BC₅³⁴⁺ as a pentagonal pyramid: a lower bound from the local energy, built term by term

An electron moves around these fixed nuclei, with positions (x, y, z) in bohr:
  1: charge 5 at (0, 0, 0.246)
  2: charge 6 at (0.425, 0, −0.029)
  3: charge 6 at (0.131, 0.405, −0.029)
  4: charge 6 at (−0.344, 0.25, −0.029)
  5: charge 6 at (−0.344, −0.25, −0.029)
  6: charge 6 at (0.131, −0.405, −0.029)
E is the ground-state energy. In atomic units, without the constant repulsion between the nuclei, H = −∇²/2 + V, where V is the sum over the nuclei of −(charge)/(distance from the nucleus). Write Δ for ∇².
A variational calculation with many Gaussians gives E ≈ −78.17 (computed). The task is to prove a lower bound without a basis set.

Terms that are alike share a coefficient, and are written as sums:
  Σ is over all the nuclei
  Σ_A is over nucleus 1
  Σ_B is over nuclei 2, 3, 4, 5 and 6
  Σ_K is over the pairs (1, 2), (1, 3), (1, 4), (1, 5) and (1, 6), 0.51 apart
  Σ_L is over the pairs (2, 3), (2, 6), (3, 4), (4, 5) and (5, 6), 0.50 apart
  Σ_T is over the triples (1, 2, 3), (1, 2, 6), (1, 3, 4), (1, 4, 5) and (1, 5, 6)
Inside a sum, a, b and d are the electron's distances from the first, second and third nucleus. So |∇a| = 1 and Δa = 2/a, and c = ∇a·∇b is the cosine of the angle between the directions to the two nuclei. Also r² = x² + y² + z².

The local energy of φ = exp(−S) is
  W = Hφ/φ = V + ΔS/2 − |∇S|²/2.
For any state ψ, integration by parts gives ⟨ψ|H − W|ψ⟩ = ∫|∇ψ − ψ∇φ/φ|²/2 ≥ 0, so E ≥ inf W (Barta's inequality). Here S must be finite inside the region. It may have cusps, but no kink across a surface, which would add a delta function to W. W is concave in the coefficients of S, so optimizing them is a convex problem with one constraint for each configuration, and only a few constraints are active. Adding a multiple of f to S changes W at the rate Δf/2 − ∇S·∇f. It can raise the best bound by at most its coefficient times the sum of these rates, weighted by the active constraints' Lagrange multipliers. Limits are for ε → 0⁺. Where W diverges, the constraint is that its leading coefficient is not negative, and the rates are those of that coefficient. The rates use the printed coefficients. Multipliers and optimized values are only computed. The multipliers add up to 1, apart from those where W diverges, and negligible ones are left out. “Proved” means that W ≥ the bound was verified for all configurations by interval arithmetic on boxes, with 1/r as a coordinate far away, and with each pole bounded through its coefficient. Proved bounds are rounded down, and the gaps and their percentages come from the bounds and E as printed.

Start with S = α Σ_A(a) + β Σ_B(a), a product of orbitals on all the nuclei. W's poles at the nuclei must not be negative, so α ≥ 5 and β ≥ 6. But far away all the ∇a are parallel, so |∇S|² tends to at least 1225, and the best bound is only −1225/2. S needs each cusp only near its own nucleus.

Each new term comes from a scan of simple ones, with additive constants sized from the variational calculation. Every candidate in turn is added, with all the coefficients roughly optimized, and one is picked by how close its bound comes to the computed E, with a penalty for a long formula. The other candidates shown are sampled afterwards, favouring those that gain, but leaving out any that beat it or nearly tie. Pairs of the candidates shown are tried too, though some may be skipped. A pair is kept only if it looks clearly better than those tried that include the term picked and have no tiny coefficient. The search also tries dropping a term that it added earlier, or changing any additive constant in it. These tries are reported only when they are adopted.

Round 1. About 160 candidates are tried for a term γf, including these:
  f = z/(0.2 + r²), Δf = 8r²z/(0.2 + r²)³ − 10z/(0.2 + r²)².
  f = Σ_L(ln(0.2 + (a − b)²)), Δf = Σ_L(4(a − b)/(a(0.2 + (a − b)²)) − 4(a − b)/(b(0.2 + (a − b)²)) + 4(1 − c)/(0.2 + (a − b)²) + 8(a − b)²(c − 1)/(0.2 + (a − b)²)²).
  f = √(0.2 + r²), Δf = 3/√(0.2 + r²) − r²/((0.2 + r²)√(0.2 + r²)).
  f = ln(1.5 Σ_A(exp(−5a)) + Σ_B(exp(−5a))).
  f = Σ_B(a²/(0.3 + a)), Δf = Σ_B(6/(0.3 + a) − 6a/(0.3 + a)² + 2a²/(0.3 + a)³).
With all the coefficients optimized again:
  f | best γ | bound
  z/(0.2 + r²) | no gain (meaning under about 1% of what is left to gain)
  Σ_L(ln(0.2 + (a − b)²)) | −1.0 | −109.8
  √(0.2 + r²) | −29 | −98.5
  ln(1.5 Σ_A(exp(−5a)) + Σ_B(exp(−5a))) | −1.5 | −81.0
  Σ_B(a²/(0.3 + a)) | −13 | −110.0
Keep ln(1.5 Σ_A(exp(−5a)) + Σ_B(exp(−5a))), so that S = α Σ_A(a) + β Σ_B(a) + γ ln(1.5 Σ_A(exp(−5a)) + Σ_B(exp(−5a))).
With γ = −1.5, β = 0.6 and α = −0.6, E ≥ −81.2 is proved, which leaves a gap of 3.0 to the computed E.
At the optimum, the active constraints are:
  (1) (0, 0, 0), 0.25 from nucleus 1: multiplier 0.51
  (2) (−0.4, 0.29, 0.04), 0.097 from nucleus 4: multiplier 0.38
  (3) (−0.23, 0, 0.13), 0.26 from nucleus 1: multiplier 0.11

Round 2. About 150 candidates are tried for a term δf, including these:
  f = ln(Σ(1/(0.03 + a²))), for which, with m for the sum, ∇m = Σ((−2a/(0.03 + a²)²)∇a), Δm = Σ(8a²/(0.03 + a²)³ − 6/(0.03 + a²)²) and Δf = Δm/m − |∇m|²/m².
  f = Σ_T(1/(a + b + d)).
  f = Σ_L((a − b)⁴), Δf = Σ_L(8(a − b)³/a − 8(a − b)³/b + 24(1 − c)(a − b)²).
  f = Σ_K(ln(0.2 + (a − b)²)), Δf = Σ_K(4(a − b)/(a(0.2 + (a − b)²)) − 4(a − b)/(b(0.2 + (a − b)²)) + 4(1 − c)/(0.2 + (a − b)²) + 8(a − b)²(c − 1)/(0.2 + (a − b)²)²).
  f = Σ_K(1/(a² + b²)), Δf = Σ_K(−12/(a² + b²)² + 8a²/(a² + b²)³ + 8b²/(a² + b²)³ + 16abc/(a² + b²)³).
With all the coefficients optimized again:
  f | rates at (1), (2), (3) | weighted sum | best δ | bound
  ln(Σ(1/(0.03 + a²))) | 2.3, −8.9, 3.6 | −1.8 | −0.057 | −80.92
  Σ_T(1/(a + b + d)) | −16.1, 26.5, −8.35 | 0.94 | no gain
  Σ_L((a − b)⁴) | 0.0000099, −2.2, 0.37 | −0.80 | −1.0 | −80.51
  Σ_K(ln(0.2 + (a − b)²)) | 37, −15, 14 | 15 | 0.13 | −79.58
  Σ_K(1/(a² + b²)) | −110, 160, −180 | −15 | no gain
Keep Σ_K(ln(0.2 + (a − b)²)), so that S = α Σ_A(a) + β Σ_B(a) + γ ln(1.5 Σ_A(exp(−5a)) + Σ_B(exp(−5a))) + δ Σ_K(ln(0.2 + (a − b)²)).
With δ = 0.134, γ = −1.68, β = 0.178 and α = 0.4, E ≥ −79.64 is proved, which leaves a gap of 1.5.
At the optimum, the active constraints are:
  (1) (0, 0, 0.05), 0.20 from nucleus 1: multiplier 0.4
  (2) (0, 0, 0.37), 0.12 from nucleus 1: multiplier 0.22
  (3) (−0.26, 0, −0.13), 0.28 from nuclei 4 and 5: multiplier 0.16
  (4) (−0.41, 0.29, −0.03), 0.077 from nucleus 4: multiplier 0.12
  (5) (−0.35, 0, −0.03), 0.25 from nuclei 4 and 5: multiplier 0.1

Round 3. About 150 candidates are tried for a term ηf, including these:
  f = ln(1.5 Σ_A(exp(−12a)) + Σ_B(exp(−12a))).
  f = Σ_L(ln(0.05 + (a − b)²)), Δf = Σ_L(4(a − b)/(a(0.05 + (a − b)²)) − 4(a − b)/(b(0.05 + (a − b)²)) + 4(1 − c)/(0.05 + (a − b)²) + 8(a − b)²(c − 1)/(0.05 + (a − b)²)²).
  f = ln(0.03 Σ_A(exp(−12a)) + Σ_B(exp(−12a))).
  f = Σ_L(1/(a² + b²)), Δf = Σ_L(−12/(a² + b²)² + 8a²/(a² + b²)³ + 8b²/(a² + b²)³ + 16abc/(a² + b²)³).
With all the coefficients optimized again:
  f | rates at (1), (2), (3), (4), (5) | weighted sum | best η | bound
  ln(1.5 Σ_A(exp(−12a)) + Σ_B(exp(−12a))) | −9.8, 3.7, 32, −45, 29 | −0.49 | no gain
  Σ_L(ln(0.05 + (a − b)²)) | 130, 74, 41, −82, 34 | 68 | 0.0049 | −79.27
  ln(0.03 Σ_A(exp(−12a)) + Σ_B(exp(−12a))) | 39, 38, 28, −46, 26 | 26 | 0.014 | −79.25
  Σ_L(1/(a² + b²)) | −48, 150, −85, 200, −330 | −8.8 | no gain
Keep ln(0.03 Σ_A(exp(−12a)) + Σ_B(exp(−12a))), so that S = α Σ_A(a) + β Σ_B(a) + γ ln(1.5 Σ_A(exp(−5a)) + Σ_B(exp(−5a))) + δ Σ_K(ln(0.2 + (a − b)²)) + η ln(0.03 Σ_A(exp(−12a)) + Σ_B(exp(−12a))).
With η = 0.014, δ = 0.136, γ = −1.72, β = 0.167 and α = 0.33, E ≥ −79.26 is proved, which leaves a gap of 1.1.
At the optimum, the active constraints are:
  (1) (−0.22, 0.16, 0.13), 0.22 from nucleus 4: multiplier 0.27
  (2) (−0.25, 0.02, −0.12), 0.26 from nucleus 4: multiplier 0.27
  (3) (0, 0, 0.36), 0.11 from nucleus 1: multiplier 0.14
  (4) (−0.157, 0.314, 0.018), 0.20 from nucleus 4: multiplier 0.14
  (5) (−0.402, 0.293, −0.013), 0.074 from nucleus 4: multiplier 0.09
  (6) (0, 0, 0.05), 0.20 from nucleus 1: multiplier 0.09

Round 4. About 140 candidates are tried for a term ζf, including these:
  f = Σ_K(ln(a + b)), Δf = Σ_K(2/(a(a + b)) + 2/(b(a + b)) − 2(1 + c)/(a + b)²).
  f = Σ_K(1/(0.05 + ab)), Δf = Σ_K(−2a/(b(0.05 + ab)²) − 2b/(a(0.05 + ab)²) − 2c/(0.05 + ab)² + 2a²/(0.05 + ab)³ + 2b²/(0.05 + ab)³ + 4abc/(0.05 + ab)³).
  f = Σ_T(abd/(a + b + d)²).
  f = Σ_T(abd/(a + b + d)³).
  f = Σ_L((a − b)²/(a + b)²), Δf = Σ_L(4(a − b)/(a(a + b)²) − 4(a − b)/(b(a + b)²) + 4(1 − c)/(a + b)² − 4(a − b)²/(a(a + b)³) − 4(a − b)²/(b(a + b)³) + 12(1 + c)(a − b)²/(a + b)⁴).
  f = Σ_A(√(0.05 + a²)), Δf = Σ_A(3/√(0.05 + a²) − a²/((0.05 + a²)√(0.05 + a²))).
With all the coefficients optimized again:
  f | rates at (1), (2), (3), (4), (5), (6) | weighted sum | best ζ | bound
  Σ_K(ln(a + b)) | 13, −9.1, −40, −1.2, −46, 35 | −5.7 | −0.029 | −79.18
  Σ_K(1/(0.05 + ab)) | 29, 140, 1200, 77, 340, −48 | 250 | 0.00053 | −79.15
  Σ_T(abd/(a + b + d)²) | 0.062, −0.47, −0.77, −0.063, −0.87, 0.15 | −0.29 | −0.44 | −79.18
  Σ_T(abd/(a + b + d)³) | −0.56, −0.51, −0.99, −0.33, 0.48, −1.1 | −0.53 | −0.47 | −79.07
  Σ_L((a − b)²/(a + b)²) | 0.53, 10, 2.8, 8.5, −11, 8.9 | 4.2 | 0.015 | −79.21
  Σ_A(√(0.05 + a²)) | 2.1, −1.2, 1.9, 0.046, −5.1, 2.9 | 0.32 | 0.46 | −79.14
Keep Σ_T(abd/(a + b + d)³), so that S = α Σ_A(a) + β Σ_B(a) + γ ln(1.5 Σ_A(exp(−5a)) + Σ_B(exp(−5a))) + δ Σ_K(ln(0.2 + (a − b)²)) + η ln(0.03 Σ_A(exp(−12a)) + Σ_B(exp(−12a))) + ζ Σ_T(abd/(a + b + d)³).
With ζ = −0.47, η = 0.01, δ = 0.125, γ = −1.72, β = 0.19 and α = 0.26, E ≥ −79.1 is proved, which leaves a gap of 0.93.

So far, S = 0.26 Σ_A(a) + 0.19 Σ_B(a) − 1.72 ln(1.5 Σ_A(exp(−5a)) + Σ_B(exp(−5a))) + 0.125 Σ_K(ln(0.2 + (a − b)²)) + 0.01 ln(0.03 Σ_A(exp(−12a)) + Σ_B(exp(−12a))) − 0.47 Σ_T(abd/(a + b + d)³)
gives E ≥ −79.1. The gap is 1.2% of the binding energy, −E.

The search went further. Those steps are left out, as each gained little or was not proved, but they did lead to a better bound. The best one proved is E ≥ −79.03, which leaves a gap of 0.86, and comes from
  S = 0.35 Σ_A(a) + 0.214 Σ_B(a) − 1.75 ln(1.5 Σ_A(exp(−5a)) + Σ_B(exp(−5a))) + 0.13 Σ_K(ln(0.2 + (a − b)²)) + 0.012 ln(0.03 Σ_A(exp(−12a)) + Σ_B(exp(−12a))) − 0.45 Σ_T(abd/(a + b + d)³) + 0.03 Σ_T(1/(a + b + d)).